Three lower bounds compared for a linear-plus-quadratic potential in two dimensions

(a) A particle in two dimensions has H = −∇² + V with V = r² + 4r (ħ²/2m = 1). E₀ is its lowest energy with angular momentum ℓ = 2. Bound E₀ by a solvable potential, by a factorization and by Temple's inequality.
(b) As in (a), with V = 2r² + 4r.

Bounds are rounded outwards (lower ones down, upper ones up). Gaps, percentages and ratios of misses come from the rounded numbers as printed.

(a) Writing ψ = r²e^(2iθ)f(r) makes f a radial function in 6 dimensions, with ∇²f = f″ + 5f′/r and weight r⁵.

The isotonic potential V₀ = r² − 3/r² has levels eₙ = 4n + 4. Since
  r²(V − V₀ − 41/6) = 4r³ − 41r²/6 + 3 = 4r(r − 7/6)² + (5/2)(r − 49/45)² + 29/810 ≥ 0
min–max gives E₀ ≥ 4 + 41/6 = 65/6.

For real W(r), integrating ‖f′ + Wf‖² by parts gives H = A†A + U, with A = d/dr + W and U = V + div W − W², where div W = W′ + 5W/r (it is enough to treat f that vanish near r = 0). As A†A ≥ 0, E₀ ≥ inf U, and a number lies under U if the difference can be written with no negative term. With W = br + a, U = (1 − b²)r² + (4 − 2ab)r + 6b − a² + 5a/r, and inf U is largest near a = 0.765 and b = 1.00. For W = r + 2/3,
  div W = 6 + 10/(3r) and W² = r² + 4r/3 + 4/9
  U = 8r/3 + 50/9 + 10/(3r)
  r(U − 23/2) = 8r²/3 − 107r/18 + 10/3 = (8/3)(r − 107/96)² + 71/3456 ≥ 0
so E₀ ≥ 23/2 = 11.5.

Let E₁ be the next level in this sector. The isotonic potential V₀ = r² − 3/r² has levels eₙ = 4n + 4. Since
  r²(V − V₀ − 27/4) = 4r³ − 27r²/4 + 3 = (r − 9/8)²(4r + 9/4) + 39/256 ≥ 0
min–max gives E₁ ≥ 8 + 27/4 = 59/4. If E₁ ≥ ρ, then (H − E₀)(H − ρ) ≥ 0, so a state of mean energy η < ρ and variance σ² gives Temple's bounds η − σ²/(ρ − η) ≤ E₀ ≤ η.

For f = φ = r e^(−3r), (H + 9)f = (r² + 4r + 21/r − 5/r²)φ. Averaging over the normalized φ², ⟨rⁿ⁺¹⟩/⟨rⁿ⟩ = (n + 8)/6, so ⟨1/r⁴⟩ = 54/35, ⟨1/r³⟩ = 36/35, ⟨1/r²⟩ = 6/7, ⟨1/r⟩ = 6/7, ⟨r⟩ = 4/3, ⟨r²⟩ = 2, ⟨r³⟩ = 10/3 and ⟨r⁴⟩ = 55/9. Then
  (f, (H + 9)f) = ⟨r² + 4r + 21/r − 5/r²⟩ = 2 + 16/3 + 18 − 30/7 = 442/21
  ‖(H + 9)f‖² = ⟨r⁴ + 8r³ + 16r² + 42r + 158 − 40/r + 441/r² − 210/r³ + 25/r⁴⟩ = 55/9 + 80/3 + 32 + 56 + 158 − 240/7 + 378 − 216 + 270/7 = 28039/63
so η = −9 + 442/21 = 253/21 and σ² = 28039/63 − (442/21)² = 101/49. Thus E₀ ≥ 253/21 − (101/49)/(59/4 − 253/21) = 7685/681 > 11.28.

So 11.50 ≤ E₀ ≤ 12.05, a gap of 4.6% of the height above the bottom of the well. Numerically (uncertified) E₀ ≈ 11.917. On the same scale the lower bounds 10.83, 11.50 and 11.28 miss it by 9.1%, 3.5% and 5.3%, and the upper by 1.1%. Here the factorization comes 0.637/0.417 ≈ 1.5 times closer than Temple's inequality.

(b) The isotonic potential V₀ = 49r²/25 − 51/(25r²) has levels eₙ = (7/5)(4n + 24/5). Since
  r²(V − V₀ − 152/25) = r⁴/25 + 4r³ − 152r²/25 + 51/25 = (r − 1)²(r²/25 + 102r/25 + 51/25) ≥ 0
min–max gives E₀ ≥ 168/25 + 152/25 = 64/5.

With W = br + a, U = (2 − b²)r² + (4 − 2ab)r + 6b − a² + 5a/r, and inf U is largest near a = 0.597 and b = 1.41. For W = 7r/5 + 3/5,
  div W = 42/5 + 3/r and W² = 49r²/25 + 42r/25 + 9/25
  U = r²/25 + 58r/25 + 201/25 + 3/r
  r(U − 40/3) = r³/25 + 58r²/25 − 397r/75 + 3 = (r − 1)²(r/25 + 4/3) + (16/15)(r − 5/4)² ≥ 0
so E₀ ≥ 40/3 > 13.33.

With the same comparison to V₀ = 49r²/25 − 51/(25r²), min–max gives E₁ ≥ 308/25 + 152/25 = 92/5.

For f = φ = r² e^(−4r), (H + 16)f = (2r² + 4r + 36/r − 12/r²)φ. Averaging over the normalized φ², ⟨rⁿ⁺¹⟩/⟨rⁿ⟩ = (n + 10)/8, so ⟨1/r⁴⟩ = 256/189, ⟨1/r³⟩ = 64/63, ⟨1/r²⟩ = 8/9, ⟨1/r⟩ = 8/9, ⟨r⟩ = 5/4, ⟨r²⟩ = 55/32, ⟨r³⟩ = 165/64 and ⟨r⁴⟩ = 2145/512. Then
  (f, (H + 16)f) = ⟨2r² + 4r + 36/r − 12/r²⟩ = 55/16 + 5 + 32 − 32/3 = 1429/48
  ‖(H + 16)f‖² = ⟨4r⁴ + 16r³ + 16r² + 144r + 240 − 96/r + 1296/r² − 864/r³ + 144/r⁴⟩ = 2145/128 + 165/4 + 55/2 + 180 + 240 − 256/3 + 1152 − 6144/7 + 4096/21 = 113857/128
so η = −16 + 1429/48 = 661/48 and σ² = 113857/128 − (1429/48)² = 7385/2304. Thus E₀ ≥ 661/48 − (7385/2304)/(92/5 − 661/48) = 116241/8888 > 13.07.

So 13.33 ≤ E₀ ≤ 13.78, a gap of 3.3% of the height above the bottom of the well. Numerically (uncertified) E₀ ≈ 13.674. On the same scale the lower bounds 12.80, 13.33 and 13.07 miss it by 6.4%, 2.5% and 4.4%, and the upper by 0.78%. Here the factorization comes 0.604/0.344 ≈ 1.8 times closer than Temple's inequality.